Order of two Bloch levels at X in an orthorhombic lattice with space group P222

A particle in the infinite continuum has H = −∇² + V, with

V = 0.2 C₁ − 0.2 C₂ − 0.2 C₃ + 0.2 C₄
C₁ = cos x
C₂ = cos x cos z
C₃ = cos y cos z
C₄ = sin x sin y sin z

The coordinates are the phases bᵢ·r of the cell's reciprocal basis, so ∇² = ∂x² + 1.5∂y² + 0.5∂z², with energies in units of ħ²b₁²/2m. Reciprocal vectors G = (h, j, l) have integer entries, and |G|² = h² + 1.5j² + 0.5l².

At Bloch vector k = (1/2, 0, 0), sector A is even under (x, y, z) → (−x, −y, z) and (−x, y, −z). Sector B is odd under (−x, −y, z) and (−x, y, −z). Bound their lowest levels, E_A and E_B, and Δ = E_B − E_A.

Bounds are rounded outwards (lower ones down, upper ones up). Percentages, and bounds on Δ for this V, come from the printed numbers.

Term by term V ≥ −(0.2×1 + 0.2×1 + 0.2×1 + 0.2×1) = −0.8, and subdividing the cell proves V ≥ v = −0.601.

Sector A has symmetrized waves of kinetic energy 0.25, 0.75, 1.75, …, of which 13 are needed.

function | kinetic energy t | mean square
f₁ = cos(x/2) | 0.25 | 1/2
f₂ = cos(x/2) cos z | 0.75 | 1/4
f₃ = cos(x/2) cos y | 1.75 | 1/4
f₄ = cos(3x/2) | 2.25 | 1/2
f₅ = cos(x/2) cos y cos z | 2.25 | 1/8
f₆ = sin(x/2) sin y sin z | 2.25 | 1/8
f₇ = cos(x/2) cos 2z | 2.25 | 1/4
f₈ = cos(3x/2) cos z | 2.75 | 1/4
f₉ = cos(x/2) cos y cos 2z | 3.75 | 1/8
f₁₀ = sin(x/2) sin y sin 2z | 3.75 | 1/8
f₁₁ = sin(3x/2) sin y sin z | 4.25 | 1/8
f₁₂ = cos(3x/2) cos 2z | 4.25 | 1/4
f₁₃ = sin(3x/2) sin y sin 2z | 5.75 | 1/8

C₁f₁ = (1/2) f₁ + (1/2) f₄
C₂f₁ = (1/2) f₂ + (1/2) f₈
C₃f₁ = f₅
C₄f₁ = (1/2) f₆ + (1/2) f₁₁
Vf₁ = 0.1 f₁ − 0.1 f₂ + 0.1 f₄ − 0.2 f₅ + 0.1 f₆ − 0.1 f₈ + 0.1 f₁₁
C₁f₂ = (1/2) f₂ + (1/2) f₈
C₂f₂ = (1/4) f₁ + (1/4) f₄ + (1/4) f₇ + (1/4) f₁₂
C₃f₂ = (1/2) f₃ + (1/2) f₉
C₄f₂ = (1/4) f₁₀ + (1/4) f₁₃
Vf₂ = −0.05 f₁ + 0.1 f₂ − 0.1 f₃ − 0.05 f₄ − 0.05 f₇ + 0.1 f₈ − 0.1 f₉ + 0.05 f₁₀ − 0.05 f₁₂ + 0.05 f₁₃

So f₁ has energy θ = 0.25 + 0.1 = 0.35, and squared couplings (after normalization) w₂ = 0.1²/2 = 0.005, w₄ = 0.1² = 0.01, w₅ = 0.2²/4 = 0.01, w₆ = 0.1²/4 = 0.0025, w₈ = 0.1²/2 = 0.005 and w₁₁ = 0.1²/4 = 0.0025. Orthogonal to f₁ and f₂, H ≥ t + v ≥ 1.75 − 0.601 = 1.149. So E = 0.321 is a lower bound if the Schur complement of H − E on f₁ and f₂ is nonnegative. Each other function lowers that by at most the product of its couplings over t + v − E, which leaves 1/2 × [[a, b], [b, c]], with
a = 0.029 − 0.0225/1.328 − 0.005/1.828 − 0.0025/3.328 ≥ 0.0085
c = 0.2645 − 0.005/0.828 − 0.00375/1.328 − 0.005/1.828 − 0.003125/2.828 − 0.00125/3.328 − 0.000625/4.828 ≥ 0.2512
|b| = |−0.05 + 0.005/1.328 + 0.005/1.828| ≤ 0.0435
As a > 0 and ac ≥ b², E_A ≥ 0.321. From above, f₁ + u f₂ has energy (0.35 − 0.1 u + 0.425 u²)/(1 + 0.5 u²), and u = 0.2 gives E_A ≤ 0.341.

Sector B starts at t = 0.25, 0.75, 1.75, …, of which 13 are needed.

function | t | mean square
g₁ = sin(x/2) | 0.25 | 1/2
g₂ = sin(x/2) cos z | 0.75 | 1/4
g₃ = sin(x/2) cos y | 1.75 | 1/4
g₄ = sin(3x/2) | 2.25 | 1/2
g₅ = cos(x/2) sin y sin z | 2.25 | 1/8
g₆ = sin(x/2) cos y cos z | 2.25 | 1/8
g₇ = sin(x/2) cos 2z | 2.25 | 1/4
g₈ = sin(3x/2) cos z | 2.75 | 1/4
g₉ = cos(x/2) sin y sin 2z | 3.75 | 1/8
g₁₀ = sin(x/2) cos y cos 2z | 3.75 | 1/8
g₁₁ = cos(3x/2) sin y sin z | 4.25 | 1/8
g₁₂ = sin(3x/2) cos 2z | 4.25 | 1/4
g₁₃ = cos(3x/2) sin y sin 2z | 5.75 | 1/8

C₁g₁ = −(1/2) g₁ + (1/2) g₄
C₂g₁ = −(1/2) g₂ + (1/2) g₈
C₃g₁ = g₆
C₄g₁ = (1/2) g₅ − (1/2) g₁₁
Vg₁ = −0.1 g₁ + 0.1 g₂ + 0.1 g₄ + 0.1 g₅ − 0.2 g₆ − 0.1 g₈ − 0.1 g₁₁
C₁g₂ = −(1/2) g₂ + (1/2) g₈
C₂g₂ = −(1/4) g₁ + (1/4) g₄ − (1/4) g₇ + (1/4) g₁₂
C₃g₂ = (1/2) g₃ + (1/2) g₁₀
C₄g₂ = (1/4) g₉ − (1/4) g₁₃
Vg₂ = 0.05 g₁ − 0.1 g₂ − 0.1 g₃ − 0.05 g₄ + 0.05 g₇ + 0.1 g₈ + 0.05 g₉ − 0.1 g₁₀ − 0.05 g₁₂ − 0.05 g₁₃

Here θ = 0.25 − 0.1 = 0.15, and w₂ = 0.1²/2 = 0.005, w₄ = 0.1² = 0.01, w₅ = 0.1²/4 = 0.0025, w₆ = 0.2²/4 = 0.01, w₈ = 0.1²/2 = 0.005 and w₁₁ = 0.1²/4 = 0.0025. Keeping g₁ and g₂, with E = 0.1198 below 1.75 − 0.601:
a = 0.0302 − 0.0225/1.5292 − 0.005/2.0292 − 0.0025/3.5292 ≥ 0.01231
c = 0.2651 − 0.005/1.0292 − 0.00375/1.5292 − 0.005/2.0292 − 0.003125/3.0292 − 0.00125/3.5292 − 0.000625/5.0292 ≥ 0.25381
|b| = |0.05 + 0.005/1.5292 + 0.005/2.0292| ≤ 0.05574
As a > 0 and ac ≥ b², E_B ≥ 0.1198. From above, g₁ + u g₂ has energy (0.15 + 0.1 u + 0.325 u²)/(1 + 0.5 u²), and u = −0.2 gives E_B ≤ 0.1402.

So far −0.2212 ≤ Δ ≤ −0.1808, which already puts B lower. Now let P project on a sector's n functions of least kinetic energy, listed above or not. Ritz's upper bound ignores the rest. Schur's lower bound keeps the couplings to them, but lowers V to −0.601 among them. Aronszajn's lowers W = V + 0.601 ≥ 0 to WP(PWP)⁻¹PW, and also bounds the second level, which Temple's inequality needs.

sector | n | Ritz (upper) | Schur | Aronszajn | Temple | (upper − best lower)/splitting | time
A | 1 | 0.35 | 0.12 | 0.13 | −9.51 | 109% | 4 ms
A | 3 | 0.341 | 0.321 | 0.322 | 0.286 | 9.4% | 4 ms
A | 7 | 0.3295 | 0.3268 | 0.3268 | 0.3178 | 1.3% | 5 ms
A | 17 | 0.327447 | 0.327427 | 0.327427 | 0.327221 | 0.0099% | 6 ms
A | 41 | 0.32742963 | 0.32742915 | 0.32742916 | 0.32742091 | 0.00023% | 9 ms
B | 1 | 0.150 | 0.069 | 0.076 | −0.392 | 37% | 5 ms
B | 3 | 0.141 | 0.119 | 0.120 | 0.071 | 10% | 4 ms
B | 7 | 0.1286 | 0.1240 | 0.1241 | 0.1083 | 2.2% | 5 ms
B | 17 | 0.125012 | 0.124987 | 0.124988 | 0.124728 | 0.012% | 5 ms
B | 41 | 0.12499033 | 0.12498989 | 0.12498989 | 0.12498205 | 0.00022% | 8 ms

Hence −0.20243974 ≤ Δ ≤ −0.20243883, and B is lower. Among all the levels at this k (uncertified), E_A is band 2 and E_B is band 1.

First-order perturbation theory gives Δ = −0.2. Second order gives 0.35 − 0.005/0.5 − 0.0225/2 − 0.005/2.5 − 0.0025/4 ≈ 0.32613 for A, which is provably too low, by about 0.64% of |Δ|. For B it gives 0.15 − 0.005/0.5 − 0.0225/2 − 0.005/2.5 − 0.0025/4 ≈ 0.12613, which is provably too high, by about 0.56% of |Δ|.

With λV in place of V, second order predicts Δ ≈ −0.2 λ.

λ | predicted | certified Δ
−1 | 0.200 | [0.202, 0.203]
0.25 | −0.0500 | [−0.0501, −0.0500]
0.5 | −0.100 | [−0.101, −0.100]
1 | −0.200 | [−0.203, −0.202]
2 | −0.400 | [−0.418, −0.417]
4 | −0.800 | [−0.899, −0.898]